Bounds from concavity in the Hubbard model on a chain with four-rings and five sites per cell at n = 9/10

Spin-½ electrons move on an infinite one-dimensional lattice with sites A, B, C, D and E in each cell. Each cell's bonds, with the far end's cell offset in brackets, are of four types:
  α: A–B, A–D
  β: A–C, A–E(1)
  γ: B–E, D–E, B–C(1), D–C(1)
  δ: C–E
Coordination numbers are 4 for A, C and E, and 3 for B and D.

  H = −Σ_bonds t T_ij + Σ_sites U d_i,

with T_ij = Σ_σ (c†_iσ c_jσ + h.c.), n_i = n_i↑ + n_i↓ and d_i = n_i↑ n_i↓. Here t = 1 and U = 8. There are n = 9/10 electrons per site, or 9/2 per cell, and e is the ground-state energy per site. What do energy bounds at other values of U prove about w = ⟨∂H/∂U⟩ per site, in any ground state at U = 8?

Bounds on e and w are rounded outwards (lower ones down, upper ones up). Gaps come from the printed numbers.

Here w = 0.2⟨d_i on A⟩ + 0.4⟨d_i on B and D⟩ + 0.4⟨d_i on C and E⟩, averaged over equivalent terms. The ground state at U = 8 is a trial state at any other U, so e(U) ≤ e(8) + (U − 8)w. A lower bound at a larger U therefore limits w from below, and one at a smaller U from above.

Lower bounds come from Anderson's argument. In a symmetry-averaged state equivalent terms have equal means, so one cell of H − μ Σ n_i has the same mean as any cluster operator h with the same total coefficient for each type of term. That mean is at least the lowest level of h over all particle numbers. The equivalent sites are B ~ D and C ~ E. The coefficients are optimized on the sites A0 B0 C0 E0, and then on A0 B0 C0 D0 E0 A1 C1 E1, there with T_ij and S_i·S_j allowed on further pairs (S_i the spin at i), in 11 s a point. Sites are named by position, so B1 is site B of cell 1. Upper bounds are from matrix-product states of bond dimension up to 56. The gap between the two is given relative to the energy that the upper bound gains over uncorrelated sites, filled at random so as to minimize just the on-site terms. These have energy 0.

At U = 8, with sites numbered from 1 as listed, the coefficients on four sites, at μ = 1.15, round to
  h = −2 T_12 − 2 T_13 − 4 T_24 − T_34 + 8 d_1 + 16 d_2 + 5.34 d_3 + 10.66 d_4 − 1.15 n_1 − 2.3 n_2 − 1.04 n_3 − 1.26 n_4.
With 0, 1, 2, … electrons the lowest levels are about 0.00, −6.55, −10.77, −11.651, −11.650, −6.75, 0.44, 12.04, 28.50. The proved minimum gives e ≥ [−11.6513 + 1.15 × 4.5]/5 ≥ −1.296.

At U = 16, the coefficients on four sites, at μ = 1.96, round to
  h = −2 T_12 − 2 T_13 − 4 T_24 − T_34 + 16 d_1 + 32 d_2 + 10.76 d_3 + 21.24 d_4 − 1.96 n_1 − 3.92 n_2 − 1.63 n_3 − 2.29 n_4.
The levels are about 0.00, −7.85, −12.41, −13.391, −13.389, −3.90, 10.52, 30.58, 60.40. The proved minimum gives e ≥ [−13.3913 + 1.96 × 4.5]/5 ≥ −0.915. A separate certificate, not shown, has less rounded coefficients, and its own minimum over all particle numbers gives −0.914.

The table's other lower bounds, including all those on 8 sites, come from separate certificates that are not shown. Unless stated otherwise, what follows uses the better lower bound in each row.
U | lower bound, 4 sites | lower bound, 8 sites | upper bound | gap
0 | −2.325 | −1.494 | – | –
2 | −1.963 | −1.183 | – | –
4 | −1.680 | −0.971 | −0.838 | 16%
6 | −1.463 | −0.827 | – | –
8 | −1.296 | −0.728 | −0.622 | 17%
12 | −1.063 | −0.608 | – | –
16 | −0.914 | −0.541 | −0.463 | 17%
24 | −0.740 | −0.470 | – | –
32 | −0.644 | −0.434 | – | –

The chords from U = 8 are:
  to 0: w ≤ (−0.622 + 1.494)/8 ≤ 0.109
  to 2: w ≤ (−0.622 + 1.183)/6 ≤ 0.094
  to 4: w ≤ (−0.622 + 0.971)/4 ≤ 0.088
  to 6: w ≤ (−0.622 + 0.827)/2 ≤ 0.103
  to 12: w ≥ (−0.608 + 0.622)/4 ≥ 0.003
  to 16: w ≥ (−0.541 + 0.622)/8 ≥ 0.010
  to 24: w ≥ (−0.470 + 0.622)/16 ≥ 0.009
  to 32: w ≥ (−0.434 + 0.622)/24 ≥ 0.007
So 0.010 ≤ w ≤ 0.088, from U = 16 and 4. The trial state has 0.035 (uncertified). With four sites the range is −0.001 to 0.213. The short chord to 12 is not the best, and over so small a step the gap 0.106 amounts to 0.027 in w.

At U = 4 the best chords go to 12 and 0: w ≥ (−0.608 + 0.838)/8 ≥ 0.028 and w ≤ (−0.838 + 1.494)/4 ≤ 0.164, against 0.081 in the trial state.
At U = 16 the best chords go to 32 and 8: w ≥ (−0.434 + 0.463)/16 ≥ 0.001 and w ≤ (−0.463 + 0.728)/8 ≤ 0.034, against 0.010 in the trial state.
These two ranges overlap, so they do not prove that w changes at all. Concavity also fills in the table: e(10) is at least the average of −0.728 and −0.608, so at least −0.668, and at most −0.622 + 2 × (0.088) ≤ −0.446.